Inner projections for two electrons on a 3-sphere

Two electrons on the surface of a 3-sphere in ℝ⁴ have H = −½(∇₁² + ∇₂²) + V, with V = 2/r along the chord r, for unit radius. For a radius of 2 bohr the energy is E/4 hartree. E is the lowest level of symmetry ³P°, whose states are functions of r times z₁ − z₂.

Bounds are rounded outwards (lower ones down, upper ones up). Gaps come from the printed numbers.

Write the state as f(r) times the free state with orbital momenta 0 and 1. On f, H = 3/2 + K + V, and means ⟨…⟩ have the weight r⁴(4 − r²)^(1/2) on [0, 2]. Here Krᵏ = ¼k(k + 6) rᵏ − k(k + 3) rᵏ⁻², so Kr = −4/r + (7/4)r and Kr² = −10 + 4r². Its levels are 0, 4, 10, … ⟨Krᵏ⟩ = 0 and ⟨r⟩ = μ = (512/105)/π ≈ 1.552140 give ⟨r⁻¹⟩ = (7/16)μ, ⟨r²⟩ = 5/2, ⟨r³⟩ = (8/3)μ, ⟨r⁴⟩ = 7 and ⟨r⁵⟩ = (256/33)μ.

Schwarz's inequality gives V ≥ |g⟩⟨g|/⟨g²/V⟩ for any g. Choosing g = (K − ε)f makes this weaker repulsion solvable: it lifts as many of K's levels above ε as the quadratic form G = ⟨fg⟩ + ⟨g²/V⟩ has negative directions. Try f = 1 + (1/2)r, with Kf = −2/r + (7/8)r and 1/V = r/2:
⟨f²⟩ = ⟨1 + r + (1/4)r²⟩ = 1 + μ + 5/8 = 13/8 + μ
⟨f Kf⟩ = ⟨−2/r − 1 + (7/8)r + (7/16)r²⟩ = −(7/8)μ − 1 + (7/8)μ + 35/32 = 3/32
⟨rf²⟩ = ⟨r + r² + (1/4)r³⟩ = μ + 5/2 + (2/3)μ = 5/2 + (5/3)μ
⟨rf Kf⟩ = ⟨−2 − r + (7/8)r² + (7/16)r³⟩ = −2 − μ + 35/16 + (7/6)μ = 3/16 + (1/6)μ
⟨r(Kf)²⟩ = ⟨4/r − (7/2)r + (49/64)r³⟩ = (7/4)μ − (7/2)μ + (49/24)μ = (7/24)μ.
So G ≈ 0.32010 − 3.6233ε + 2.5434ε², negative from 0.095 to 1.330. Hence E − 3/2 ≥ 1.329. This f has the exact cusp, so (K + V)f = 1 + (7/8)r, with mean 1.33074 and variance 0.00127. Temple's bound with the free level 4 is 1.330.

At ε = 1.33, one level must be lifted:
f = 1 + 0.48r − 0.016r²
g = −1.92/r − 1.17 + 0.2016r − 0.04272r²
⟨fg⟩ ≈ ⟨−1.92/r − 2.0916 − 0.32928r + 0.072768r² − 0.0237312r³ + 0.00068352r⁴⟩ ≈ −3.81801
⟨g²/V⟩ ≈ ⟨1.8432/r + 2.2464 + 0.297378r − 0.15385r² + 0.0703037r³ − 0.00861235r⁴ + 0.000912499r⁵⟩ ≈ 3.81668.
G ≈ −0.00133 < 0, so E − 3/2 ≥ 1.33. Bazley's projection on 1, 2, 4, 8 and 16 of K's eigenfunctions gives 1.288, 1.3240, 1.32968, 1.330380 and 1.3304472.

Building f from the first n of 1, r, r², …, with Rayleigh–Ritz in the same, encloses E − 3/2. Gaps are relative to V's shift of this level, about 1.33.
n | lower | upper | gap | time
2 | 1.330388 | 1.330468 | 0.0060% | 9 ms
3 | 1.33045210 | 1.33045303 | 7.0×10⁻⁵% | 8 ms
4 | 1.330452907 | 1.330452925 | 1.4×10⁻⁶% | 10 ms
So 2.830452907 ≤ E ≤ 2.830452925.